Classical spins with Kitaev and off-diagonal terms on the NbO net, with J₁, K₂ and Γ₂

The infinite NbO net consists of the integer points (x, y, z) with one or two odd coordinates, with metric R² = x² + y² + z². Each site has a classical unit vector S in three dimensions, and each pair of class 1 has the energy J₁ S·S′ and each pair of class 2 has the energy K₂ S_γS′_γ − Γ₂ n_αn_β(S_αS′_β + S_βS′_α). For the separation (x, y, z) from S to S′, n is the shortest integer vector along it, γ is the axis on which n vanishes, and α, β are the axes on which n is not zero.

class | R² | example | pairs per site
1 | 1 | (1,0,0) to (1,1,0) | 2
2 | 2 | (1,0,0) to (0,1,0) | 4

Bound the ground-state energy per site, E₀, for (J₁, K₂, Γ₂) = (5, 1, 3), (4, 3, −2), (−1, 2, 1) and (2, 1, −1).

Decimal bounds are rounded outwards (lower ones down, upper ones up). Gaps come from the printed bounds.

The Luttinger–Tisza method relaxes |S| = 1 on every site to ⟨|S|²⟩ = 1 on average. The energy is then a quadratic form in Fourier modes, so E₀ ≥ min λ(k), where λ is the lowest eigenvalue of Λ = ½ Σ M e^(ik·r), summed over the separations r from one sublattice to another, with M the matrix of a bond S·MS′. Here k·r = ux + vy + wz, and the sublattices are those of (0,0,1), (0,1,0) and (1,0,0). The nonzero upper entries are
Λ(1x,2x) = J₁ cos u + 2K₂ cos v cos w
Λ(1x,3x) = Λ(1z,3z) = J₁ cos v
Λ(1x,3z) = Λ(1z,3x) = 2Γ₂ sin u sin w
Λ(1y,2y) = Λ(1z,2z) = J₁ cos u
Λ(1y,2z) = Λ(1z,2y) = 2Γ₂ sin v sin w
Λ(1y,3y) = J₁ cos v + 2K₂ cos u cos w
Λ(2x,3x) = Λ(2y,3y) = J₁ cos w
Λ(2x,3y) = Λ(2y,3x) = 2Γ₂ sin u sin v
Λ(2z,3z) = J₁ cos w + 2K₂ cos u cos v

Symmetric points of the zone, with some exact eigenvalues, are:
k₁ = (0°, 0°, 0°): −J₁ − 2K₂ (×3), and six more
k₂ = (180°, 0°, 0°): J₁ − 2K₂ (×3), and six more
k₃ = (90°, 90°, 0°): −J₁ − 2Γ₂, J₁ − 2Γ₂, −J₁, 0 (×3), J₁, 2Γ₂ − J₁, J₁ + 2Γ₂
k₄ = (90°, 90°, 90°): −2Γ₂ (×5), 2Γ₂ (×3), 4Γ₂

For (5, 1, 3), the largest singular value of M is 5 in class 1 and 3 in class 2, so term by term E₀ ≥ −2·5 − 4·3 = −22.
In floating point, λ = −7, −8.7284, −11, −6 at the symmetric points. The least found is −11, at k₃. A grid of N steps along each reciprocal period misses at most B(2π/N)²/8, where B sums bounds on Λ's second derivatives in those phases. With B = 69/4, the grids N = 8, 64, 8192 (refined only where needed, in interval arithmetic) each have the least λ = −11, and so prove E₀ ≥ −12.4, −11.021, −11.0001, in 4 s. The eigenvector at (90°, 90°, 0°) would need |S|² = (0, 3/2, 3/2) on the sublattices.
Noncoplanar spins, optimized in the 24-site cell with periods (2,2,2), (2,−2,2), (−2,2,2) (directions not listed), have energies per site, coupling by coupling, of (−4.87955, 0, −5.65315) and E ≤ −10.5327. So −11.0001 ≤ E₀ ≤ −10.5327. Relative to the size of the upper bound, the gaps were 109% (terms) and 4.4% (Luttinger–Tisza).

For (4, 3, −2), the largest singular value of M is 4 in class 1 and 3 in class 2, so term by term E₀ ≥ −2·4 − 4·3 = −20.
Here λ = −10, −4.7446, −8, −8 at the symmetric points. The least found is −10, at k₁. With B = 15, the grids N = 8, 64, 8192 each have the least λ = −10, and so prove E₀ ≥ −11.2, −10.019, −10.0001, in 0.8 s.
Coplanar spins with periods (1,1,1), (1,−1,1), (−1,1,1), pointing along [0,−1,−1] at (1,0,0); [1,0,1] at (0,1,0); [−1,1,0] at (0,0,1), have energies (−4, −6, 0) and E = −10. So −10.0001 ≤ E₀ ≤ −10. The gaps were 100% (terms) and 0.0010% (Luttinger–Tisza, all from the grid and rounding).

For (−1, 2, 1), the largest singular value of M is 1 in class 1 and 2 in class 2, so term by term E₀ ≥ −2·1 − 4·2 = −10.
Here λ = −3, −5, −3, −2 at the symmetric points. The least found is −5, at k₂. With B = 33/4, the grids N = 8, 64, 8192 each have the least λ = −5, and so prove E₀ ≥ −5.64, −5.0100, −5.0001, in 0.6 s.
Coplanar spins with periods (2,0,0), (0,2,0), (0,0,2), pointing along [0,−1,−1] at (1,0,0); [−1,0,1] at (0,1,0); [1,1,0] at (0,0,1); [−1,−1,0] at (1,1,0); [1,0,−1] at (1,0,1); [0,1,1] at (0,1,1), have energies (−1, −4, 0) and E = −5. So −5.0001 ≤ E₀ ≤ −5. The gaps were 100% (terms) and 0.0020% (Luttinger–Tisza, all from the grid and rounding).

For (2, 1, −1), the largest singular value of M is 2 in class 1 and 1 in class 2, so term by term E₀ ≥ −2·2 − 4·1 = −8.
Here λ = −4, −2.8284, −4, −4 at the symmetric points. The least found is −4.0443, at k = (110.8°, 69.2°, 69.2°). With B = 6, the grids N = 8, 64, 8192 have the least λ = −4, −4.04357, −4.0443, and so prove E₀ ≥ −4.47, −4.0508, −4.0444, in 7 s. The eigenvector there is linearly polarized.
Coplanar spins with periods (1,1,1), (1,−1,1), (−1,1,1), pointing along [0,1,−1] at (1,0,0); [−1,0,1] at (0,1,0); [1,−1,0] at (0,0,1), have energies (−2, −2, 0) and E = −4. So −4.0444 ≤ E₀ ≤ −4. The gaps were 100% (terms) and 1.1% (Luttinger–Tisza).